Ground-state bootstrap of three planar rotors with ferromagnetic coupling

The angles φⱼ have period 2π, and nⱼ = −i ∂/∂φⱼ has no cut-off. H = n₁² + n₂² + n₃² + V, with
  V = 2 cos φ₂ − cos φ₃ − 2 cos(φ₁ − φ₂) − 2 cos(φ₂ − φ₃).
Bound the ground energy E₀ on both sides.

Bounds, including derived ones, are rounded outwards (lower ones down, upper ones up). Gaps and growth factors come from the printed numbers.

The ground state is invariant under (φ₁, φ₂, φ₃) → (−φ₁, −φ₂, −φ₃). For an angle θ, write i[H, θ] = 2κm with [θ, m] = i, and V′ = i[m, V]. The stationarity of m sin tθ is the recursion 2κt⟨m cos tθ m⟩ = ⟨V′ sin tθ⟩ − ½κt³⟨cos tθ⟩. For instance, at t = 1:
  θ = φ₁ − φ₂: κ = 2, m = 0.5n₁ − 0.5n₂, V′ = sin φ₂ + 2 sin(φ₁ − φ₂) − sin(φ₂ − φ₃)
    ⟨m cos θ m⟩ = 0.25 − 0.125⟨cos φ₁⟩ + 0.125⟨cos(φ₁ − φ₃)⟩ − 0.25⟨cos(φ₁ − φ₂)⟩ + 0.125⟨cos(φ₁ − 2φ₂)⟩ − 0.25⟨cos(2φ₁ − 2φ₂)⟩ − 0.125⟨cos(φ₁ − 2φ₂ + φ₃)⟩
  θ = φ₂: κ = 1, m = n₂, V′ = −2 sin φ₂ − 2 sin(φ₁ − φ₂) + 2 sin(φ₂ − φ₃)
    ⟨m cos θ m⟩ = −0.5 + 0.5⟨cos φ₁⟩ − 0.25⟨cos φ₂⟩ + 0.5⟨cos φ₃⟩ + 0.5⟨cos 2φ₂⟩ − 0.5⟨cos(φ₁ − 2φ₂)⟩ − 0.5⟨cos(2φ₂ − φ₃)⟩
  θ = φ₂ − φ₃: κ = 2, m = 0.5n₂ − 0.5n₃, V′ = −sin φ₂ − 0.5 sin φ₃ − sin(φ₁ − φ₂) + 2 sin(φ₂ − φ₃)
    ⟨m cos θ m⟩ = (4 + ⟨cos φ₂⟩ − 2⟨cos φ₃⟩ + 2⟨cos(φ₁ − φ₃)⟩ − 4⟨cos(φ₂ − φ₃)⟩ + 2⟨cos(2φ₂ − φ₃)⟩ − ⟨cos(φ₂ − 2φ₃)⟩ − 2⟨cos(φ₁ − 2φ₂ + φ₃)⟩ − 4⟨cos(2φ₂ − 2φ₃)⟩)/16

For a real periodic F, H is the local energy ε = (H exp F)/exp F plus a positive form in the operators ∂ⱼ − ∂ⱼF. Take
  F = −0.6 cos φ₂ + 0.1 cos φ₃ + 0.5 cos(φ₁ − φ₂) + 0.4 cos(φ₂ − φ₃)
  ∂₁F = −0.5 sin(φ₁ − φ₂)
  ∂₂F = 0.6 sin φ₂ + 0.5 sin(φ₁ − φ₂) − 0.4 sin(φ₂ − φ₃)
  ∂₃F = −0.1 sin φ₃ + 0.4 sin(φ₂ − φ₃)
  ε = −0.595 + 0.3 cos φ₁ + 1.36 cos φ₂ − 0.66 cos φ₃ − 0.2 cos(φ₁ − φ₃) − cos(φ₁ − φ₂) + 0.18 cos 2φ₂ − 1.2 cos(φ₂ − φ₃) + 0.005 cos 2φ₃ − 0.3 cos(φ₁ − 2φ₂) − 0.24 cos(2φ₂ − φ₃) + 0.04 cos(φ₂ − 2φ₃) + 0.25 cos(2φ₁ − 2φ₂) + 0.2 cos(φ₁ − 2φ₂ + φ₃) + 0.16 cos(2φ₂ − 2φ₃)
A sum of squares proves ε ≥ −3.08, so E₀ ≥ −3.08.

At level L, an operator O combines products of up to L of V's exponentials, and of up to L − 1 with one nⱼ. Every state has ⟨O†O⟩ ≥ 0, and the ground state is stationary and has ⟨O†[H, O]⟩ ≥ 0 too. The least and greatest ⟨H⟩ that they allow bound E₀, by exactly checked semidefinite duals. The gap is from the lower bound to the best trial energy, relative to the energy gained from V, −E₀ ≈ 2.31.

L | operators | lower, from ⟨O†O⟩ alone | lower | upper | gap | seconds
1 | 12 | −2.73 | −2.60 | none | 0.12 | 0.08
2 | 62 | −2.356 | −2.327 | −1.16 | 0.0061 | 5

Trial states give E₀ ≤ −1.99 (a product state) and E₀ ≤ −2.313 (all |nⱼ| ≤ 9). With constraints left out at level 2:

restriction | lower | distance from the best trial energy grows by
no exponential multiplies an nⱼ | −2.387 | ×5.3
no product of two exponentials | −2.373 | ×4.3
no new operator uses φ₁ − φ₂ | −2.44 | ×9.1
no new operator uses φ₂ | −2.355 | ×3.0
no new operator uses φ₃ | −2.333 | ×1.4

The constraints bound other means too. The last two columns are uncertified.

mean of | certified at level 2, with ⟨H⟩ ≤ the trial energy | an optimum of ⟨O†O⟩ ≥ 0 at level 1 | product state
cos(φ₁ − φ₂) | [0.634, 0.676] | 0.68 | 0.60
cos(φ₂ − φ₃) | [0.43, 0.56] | 0.53 | 0.42
cos φ₂ | [−0.736, −0.695] | −0.69 | −0.83
cos φ₃ | [−0.40, −0.26] | −0.24 | −0.50
n₁² | [0.302, 0.374] | 0.25 | 0.37
n₁n₂ | [−0.186, −0.153] | −0.11 | 0 within 10⁻⁴
n₃² | [0.119, 0.198] | 0.12 | 0.14

The mean of −cos φ₃ is provably positive, so that term is frustrated. O = −0.8 sin φ₂ − sin φ₃ + 0.3 sin(φ₁ − φ₂) − 0.1 sin(φ₂ − φ₃) has zero mean, ⟨O[H, O]⟩ ≤ 0.842 and ⟨O²⟩ ≥ 1.081, so E₁ − E₀ ≤ 0.779 (diagonalization gives 0.592). Second-order perturbation theory gives −4.50, which is provably too low.